The total spin of the ground state of a Heisenberg magnet on the complete bipartite graph of 3 + 3 sites

Site i has spin sᵢ and spin vector Sᵢ (ħ = 1). How large can the total spin of a ground state be, and how much does a larger spin cost?
  (a) H = 5S₁·S₄ + 3S₁·S₅ + 3S₁·S₆ + 3S₂·S₄ + 3S₂·S₅ + 5S₂·S₆ + 3S₃·S₄ + 5S₃·S₅ + 3S₃·S₆, with all spins 1/2
  (b) H = S₁·S₄ + 2S₁·S₅ + S₁·S₆ + 2S₂·S₄ + 2S₂·S₅ + 2S₂·S₆ + S₃·S₄ + 2S₃·S₅ + S₃·S₆, with all spins 1/2

Bounds are rounded outwards (lower ones down, upper ones up). Percentages come from the rounded numbers as printed.

(a) First take 2a + b + c, where a = (1,4)(2,6)(3,5), b = (1,5)(2,4)(3,6), c = (1,6)(2,5)(3,4) are products of singlets (↑↓ − ↓↑)/√2. Between two of them, Sᵢ·Sⱼ is −3/4 or 3/4 times the overlap if their bonds link i to j in an odd or even number of steps, and otherwise 0. So
  ⟨a|H|a⟩ = (3/4)(−5 − 5 − 5) = −45/4
  ⟨a|b⟩ = 1/4, ⟨a|H|b⟩ = (3/16)(−5 − 3 − 3 − 3 − 3 − 5 − 3 − 5 − 3) = −99/16
  ⟨a|c⟩ = 1/4, ⟨a|H|c⟩ = (3/16)(−5 − 3 − 3 − 3 − 3 − 5 − 3 − 5 − 3) = −99/16
  ⟨b|H|b⟩ = (3/4)(−3 − 3 − 3) = −27/4
  ⟨b|c⟩ = 1/4, ⟨b|H|c⟩ = (3/16)(−5 − 3 − 3 − 3 − 3 − 5 − 3 − 5 − 3) = −99/16
  ⟨c|H|c⟩ = (3/4)(−3 − 3 − 3) = −27/4
and ⟨H⟩ = [4·(−45/4) + 4·(−99/16) + 4·(−99/16) − 27/4 + 2·(−99/16) − 27/4]/[4 + 4·(1/4) + 4·(1/4) + 1 + 2·(1/4) + 1] = −963/68 ≤ −14.1617.

Two groups of sites whose spins add up to p and q have, at total spin S, a scalar product of at least [S(S+1) − p(p+1) − q(q+1)]/2. When a block's field μ equals one of its allowed values of S, S(S+1)/2 − μS is least there. A multiplet of spin 1 or more has a member with Σᵢ Sᵢᶻ ≥ 1. On it, write H as the sum of the left sides in
  2[(S₁ + S₃)·(S₄ + S₅) − (S₁ + S₃ + S₄ + S₅)ᶻ] ≥ 2[(2 − 2·2)/2 − 1] = −4
  2[(S₁ + S₂)·(S₄ + S₆) − (S₁ + S₂ + S₄ + S₆)ᶻ] ≥ −4
  (S₁ + S₂ + S₃)·(S₄ + S₅ + S₆) − (S₁ + S₂ + S₃ + S₄ + S₅ + S₆)ᶻ ≥ (2 − 2·(15/4))/2 − 1 = −15/4
  2[(S₂ + S₃)·(S₅ + S₆) − (S₂ + S₃ + S₅ + S₆)ᶻ] ≥ −4
  5Σᵢ Sᵢᶻ ≥ 5
The shared terms add up: 2 + 2 + 1 = 5 for S₁·S₄; 2 + 1 = 3 for S₁·S₅, S₃·S₄, S₁·S₆, S₂·S₄; 2 + 1 + 2 = 5 for S₃·S₅, S₂·S₆; −2 − 2 − 1 + 5 = 0 for S₁ᶻ, S₄ᶻ; −2 − 1 − 2 + 5 = 0 for S₃ᶻ, S₅ᶻ, S₂ᶻ, S₆ᶻ; 1 + 2 = 3 for S₂·S₅, S₃·S₆. So its energy is at least −43/4 = −10.75.

Every ground state therefore has spin 0, and reaching spin 1 costs at least −43/4 + 963/68 = 58/17 ≥ 3.4117. Numerically (uncertified) the two energies are −14.174 and −10.271, so that is 87% of the true cost.

(b) First take 4a + 4b + 3c, where a = (1,4)(2,6)(3,5), b = (1,5)(2,4)(3,6), c = (1,6)(2,5)(3,4). So
  ⟨a|H|a⟩ = (3/4)(−1 − 2 − 2) = −15/4
  ⟨a|b⟩ = 1/4, ⟨a|H|b⟩ = (3/16)(−1 − 2 − 1 − 2 − 2 − 2 − 1 − 2 − 1) = −21/8
  ⟨a|c⟩ = 1/4, ⟨a|H|c⟩ = (3/16)(−1 − 2 − 1 − 2 − 2 − 2 − 1 − 2 − 1) = −21/8
  ⟨b|H|b⟩ = (3/4)(−2 − 2 − 1) = −15/4
  ⟨b|c⟩ = 1/4, ⟨b|H|c⟩ = (3/16)(−1 − 2 − 1 − 2 − 2 − 2 − 1 − 2 − 1) = −21/8
  ⟨c|H|c⟩ = (3/4)(−1 − 2 − 1) = −3
and ⟨H⟩ = [16·(−15/4) + 32·(−21/8) + 24·(−21/8) + 16·(−15/4) + 24·(−21/8) + 9·(−3)]/[16 + 32·(1/4) + 24·(1/4) + 16 + 24·(1/4) + 9] = −357/61 ≤ −5.8524.

If the spins of two groups of sites add up to p ≥ q, the scalar product of their spin vectors is at least −q(p + 1). A multiplet of spin 1 or more has a member with Σᵢ Sᵢᶻ ≥ 1. On it, write H as the sum of the left sides in
  S₂·(S₄ + S₆) ≥ −(1/2)·2 = −1
  S₅·(S₁ + S₂ + S₃) ≥ −(1/2)·(5/2) = −5/4
  (S₁ + S₂ + S₃)·(S₄ + S₅ + S₆) − (S₁ + S₂ + S₃ + S₄ + S₅ + S₆)ᶻ ≥ −15/4
  Σᵢ Sᵢᶻ ≥ 1
Here 1 + 1 = 2 for S₂·S₄, S₂·S₆, S₁·S₅, S₂·S₅, S₃·S₅; −1 + 1 = 0 for S₁ᶻ, S₂ᶻ, S₃ᶻ, S₄ᶻ, S₅ᶻ, S₆ᶻ. So its energy is at least −5.

Every ground state therefore has spin 0, and reaching spin 1 costs at least −5 + 357/61 = 52/61 ≥ 0.8524. Numerically the two energies are −5.872 and −4.500, so that is 62% of the true cost.